Blume–Emery–Griffiths model on the fcc lattice, with J₁, J₂, J₃, K₁, h and D

The infinite fcc lattice consists of the integer points (x, y, z) with x + y + z even, with metric R² = x² + y² + z². Each site has a spin S = 0 or ±1, and H = Σ J SᵢSⱼ + Σ K Sᵢ²Sⱼ² + Σ D Sᵢ² − Σ h Sᵢ, counting each pair once, with couplings labelled by symmetry class.

class | R² | example | pairs per site
1 | 2 | (0,0,0) to (1,1,0) | 6
2 | 4 | (0,0,0) to (2,0,0) | 3
3 | 6 | (0,0,0) to (2,1,1) | 12

Bound the ground-state energy per site, E₀, for (J₁, J₂, J₃, K₁, h, D) = (6, 6, 2, 1, 160, 1), (12, 6, 3, −4, 77, 57) and (10, 10, 2, −9, 75, 24).

With spatial averages M = ⟨S⟩, Q = ⟨S²⟩, C = ⟨SᵢSⱼ⟩ and X = ⟨Sᵢ²Sⱼ²⟩, the energy per site is E = 6J₁C₁ + 3J₂C₂ + 12J₃C₃ + 6K₁X₁ − hM + DQ. An inequality that holds in every state of a small cluster can be averaged over all the cluster's symmetry images. That makes it a linear constraint on these moments in any configuration, periodic or not. Below, a, b, c, … are the values on a cluster's sites, in order, and brackets give the classes of their pairs. Each step adds a constraint that the last optimum violates, and minimizes E again. The steps were picked from a wider search, with the final certificate known.

For (6, 6, 2, 1, 160, 1), E = −160M + Q + 36C₁ + 18C₂ + 24C₃ + 6X₁. Term by term, E ≥ −238 at the moments (M, Q, C₁, C₂, C₃, X₁) = (1, 0, −1, −1, −1, 0).
On the site a (0,0,0), the integer N = a has ⟨N⟩ = M and ⟨N²⟩ = Q, so N(N−1) ≥ 0 gives L₁ = −M + Q ≥ 0. It was −1 at the last optimum; now linear programming gives E ≥ −237 at (1, 1, −1, −1, −1, 0).
On (0,0,0), (2,1,1) [in class 3], −a − b + ab ≥ −1 in all 3² states, so L₂ = 1 − 2M + C₃ ≥ 0. It was −2; now E ≥ −189 at (1, 1, −1, −1, 1, 0).
On (0,0,0), (1,1,0) [in class 1], −a − b + a² + b² + ab − a²b² ≥ 0 in all 3² states, so L₃ = −2M + 2Q + C₁ − X₁ ≥ 0. It was −1; now E ≥ −153 at (1, 1, 0, −1, 1, 0).
On the sites of L₃, −a² − b² + a²b² ≥ −1 in all 3² states, so L₄ = 1 − 2Q + X₁ ≥ 0. It was −1; now E ≥ −111 at (1, 1, 1, −1, 1, 1).
On (0,0,0), (2,0,0) [in class 2], −a − b + ab ≥ −1 in all 3² states, so L₅ = 1 − 2M + C₂ ≥ 0. It was −2; now E ≥ −159/2 at (1/2, 1/2, 0, 0, 0, 0).
On the 8-site cluster a (1,0,−1), b (1,−1,0), c (0,0,0), d (2,0,0), e (1,1,0), f (0,−1,1), g (1,0,1), k (0,1,1) [ab, ac, ad, ae, bc, bd, bf, bg, ce, cf, cg, ck, de, dg, eg, ek, fg, gk in class 1; ag, be, cd, fk in 2; af, ak, bk, df, dk, ef in 3], N = a+b+c+d+e+f+g+k has ⟨N⟩ = 8M and ⟨N²⟩ = 8Q + 36C₁ + 8C₂ + 12C₃, so (N−6)(N−7) ≥ 0 gives L₆ = 21 − 52M + 4Q + 18C₁ + 4C₂ + 6C₃ ≥ 0. It was −3; now E ≥ −609/8 at (7/8, 7/8, 3/4, 3/4, 3/4, 3/4).
The certificate is E + 609/8 = (17/2)L₁ + (69/4)L₂ + (63/4)L₃ + (87/4)L₄ + (27/2)L₅ + (9/8)L₆, in which no term is negative. From above, a search of periodic cells suggests S = 0 at (0,0,0); otherwise S = +1, with periods (2,2,0), (2,0,2), (0,2,2) (8-site cell). Per cell SᵢSⱼ sums to 36 over 48, 18 over 24 and 72 over 96 pairs, which matches the optimum, so E₀ = −609/8.
Relative to the ordering energy (a uniformly random configuration’s energy minus this one’s), 10/3 + 609/8 = 1907/24, the gap went 204%, 202%, 142%, 97%, 44%, 4.2%, 0, and dropping one constraint reopens it to 3.8% (L₁), 21% (L₂), 1.1% (L₃), 8.7% (L₄), 20% (L₅) or 4.2% (L₆). The simpler choice of S = +1 everywhere has moments (1, 1, 1, 1, 1, 1), so the certificate's nonzero term is L₆ = 1, and it lies (9/8)·1 = 9/8 above the lower bound.

For (12, 6, 3, −4, 77, 57), E = −77M + 57Q + 72C₁ + 18C₂ + 36C₃ − 24X₁. With L₁ to L₆, E ≥ −1145/12 at (−5/48, 19/48, −1, −1, −1, 0).
On the sites of L₃, (a+b)(a+b−1) ≥ 0 gives L₇ = −M + Q + C₁ ≥ 0. It was −1/2; now E ≥ −367/4 at (−1/16, 15/16, −1, −1, −1, 1).
On (1,2,−1), (0,0,0), (2,1,1) [all pairs in class 3], (a+b+c)(a+b+c−1) ≥ 0 gives L₈ = −M + Q + 2C₃ ≥ 0. It was −1; now E ≥ −75 at (0, 1, −1, −1, −1/2, 1).
On the tetrahedron a (0,−1,−1), b (2,0,0), c (1,1,0), d (1,0,1) [bc, bd, cd in 1; ab, ac, ad in 3], N = a+b+c+d has ⟨N⟩ = 4M and ⟨N²⟩ = 4Q + 6C₁ + 6C₃, so N(N−1) ≥ 0 gives L₉ = −2M + 2Q + 3C₁ + 3C₃ ≥ 0. It was −5/2; now E ≥ −45 at (0, 1, −1, −1, 1/3, 1).
On a (0,0,0), b (2,0,0), c (1,1,0), d (0,1,1), e (2,1,1), add these lines, whose means follow the arrows:
  −2(a + b + c + d + e) → −10M
  2(a² + b² + c² + d² + e²) → 10Q
  ac + ad + bc + be + cd + ce → 6C₁
  ab + de → 2C₂
  ae + bd → 2C₃
  −(a²c² + a²d² + b²c² + b²e² + c²d² + c²e²) → −6X₁
Over 3⁵ states the least sum is 0, so L₁₀ = −5M + 5Q + 3C₁ + C₂ + C₃ − 3X₁ ≥ 0. It was −5/3; now E ≥ −235/9 at (−5/18, 13/18, −1, −1, 1/3, 4/9).
On the sites of L₆, N = a+b+c+d+e+f+g+k has ⟨N⟩ = 8M and ⟨N²⟩ = 8Q + 36C₁ + 8C₂ + 12C₃, so (N−1)(N−2) ≥ 0 gives L₁₁ = 1 − 12M + 4Q + 18C₁ + 4C₂ + 6C₃ ≥ 0. It was −115/9; now E ≥ −5/2 at (3/8, 7/8, −1/12, 3/4, −1/4, 11/12).
The certificate is E + 5/2 = 5L₈ + L₉ + 8L₁₀ + (5/2)L₁₁. Take S = +1 at (0,0,0); otherwise S = 0, with periods (2,2,0), (2,0,2), (0,2,2) (8-site cell). Per cell SᵢSⱼ sums to 0 over 48, 0 over 24 and 0 over 96 pairs, and the moments are (1/8, 1/8, 0, 0, 0, 0), so E₀ = −5/2.
Relative to the ordering energy, 82/3 + 5/2 = 179/6, the gap went 311%, 299%, 243%, 142%, 79%, 0, and dropping one constraint reopens it to 13% (L₈), 6.0% (L₉), 49% (L₁₀) or 79% (L₁₁). The simpler choice of S = +1 at (0,0,0); otherwise S = 0, with periods (1,0,1), (1,2,−1), (−1,2,1) (4-site cell) has moments (1/4, 1/4, 1/24, 0, 1/24, 1/24), so the certificate's nonzero terms are L₈ = 1/12, L₉ = 1/4 and L₁₀ = 1/24, and it lies 5·(1/12) + 1/4 + 8·(1/24) = 1 above the lower bound.

For (10, 10, 2, −9, 75, 24), E = −75M + 24Q + 60C₁ + 30C₂ + 24C₃ − 54X₁. With L₁ to L₁₁, E ≥ −67 at (0, 21/26, 19/156, −1, −21/52, 1).
On the sites of L₅, (a+b)(a+b−1) ≥ 0 gives L₁₂ = −M + Q + C₂ ≥ 0. It was −5/26; now E ≥ −531/8 at (1/8, 7/8, 1/8, −3/4, −3/8, 1).
On the tetrahedron a (2,1,−1), b (0,0,0), c (0,2,0), d (2,1,1), add:
  −(a + b + c + d) → −4M
  ad + bc → 2C₂
  ab + ac + bd + cd → 4C₃
Over 3⁴ states the least sum is −2, so L₁₃ = 1 − 2M + C₂ + 2C₃ ≥ 0. It was −3/4; now E ≥ −519/8 at (1/8, 7/8, 0, −3/4, 0, 1).
On the regular octahedron a (1,0,−1), b (1,−1,0), c (0,0,0), d (2,0,0), e (1,1,0), f (1,0,1), add:
  −4(a + b + c + d + e + f) → −24M
  4(a² + b² + c² + d² + e² + f²) → 24Q
  4(ab + ac + ad + ae + bc + bd + bf + ce + cf + de + df + ef) → 48C₁
  4(af + be + cd) → 12C₂
  −(a²b² + a²c² + a²d² + a²e² + b²c² + b²d² + b²f² + c²e² + c²f² + d²e² + d²f² + e²f²) → −12X₁
Over 3⁶ states the least sum is 0, so L₁₄ = −2M + 2Q + 4C₁ + C₂ − X₁ ≥ 0. It was −1/4; now E ≥ −3723/58 at (17/58, 28/29, 1/58, −12/29, 0, 1).
On the sites of L₆, N = a+b+c+d+e+f+g+k has ⟨N⟩ = 8M and ⟨N²⟩ = 8Q + 36C₁ + 8C₂ + 12C₃, so (N−2)(N−3) ≥ 0 gives L₁₅ = 3 − 20M + 4Q + 18C₁ + 4C₂ + 6C₃ ≥ 0. It was −10/29; now E ≥ −2423/38 at (31/114, 18/19, 1/38, −26/57, 0, 1).
On the sites of L₃, a² + b² − 2a²b² ≥ 0 in all 3² states, so L₁₆ = Q − X₁ ≥ 0. It was −1/19; now E ≥ −255/4 at (1/4, 1, 0, −1/2, 0, 1).
The certificate is E + 255/4 = (44/3)L₅ + (25/8)L₁₁ + 2L₁₃ + (5/24)L₁₅ + (32/3)L₁₆ + (130/3)(1 − X₁). Take S = −1 at (0,0,0), (1,0,3), (0,1,3); otherwise S = +1, with periods (2,2,0), (2,0,2), (0,2,2) (8-site cell). Per cell SᵢSⱼ sums to 0 over 48, −12 over 24 and 0 over 96 pairs, which matches the optimum, so E₀ = −255/4.
Relative to the ordering energy, −8 + 255/4 = 223/4, the gap went 5.8%, 4.7%, 2.0%, 0.79%, 0.024%, 0, and dropping one constraint reopens it to 4.7% (L₅), 2.8% (L₁₃), 0.32% (L₁₅) or 0.024% (L₁₆). Dropping just L₁₁ costs nothing. For general couplings the multipliers are (9J₂ − J₁ − 18J₃)/3 on L₅, (4J₁ + 6J₂ − h)/8 on L₁₁, 6J₃ − J₁ on L₁₃, (3h − 4J₁ − 18J₂)/24 on L₁₅, (3D − 4J₁)/3 on L₁₆ and (4J₁ − 18K₁ − 3D)/3 on (1 − X₁). Varying J₃ alone, the proof holds for 5/3 ≤ J₃ ≤ 40/9.

The searches whose results were kept took 1 s.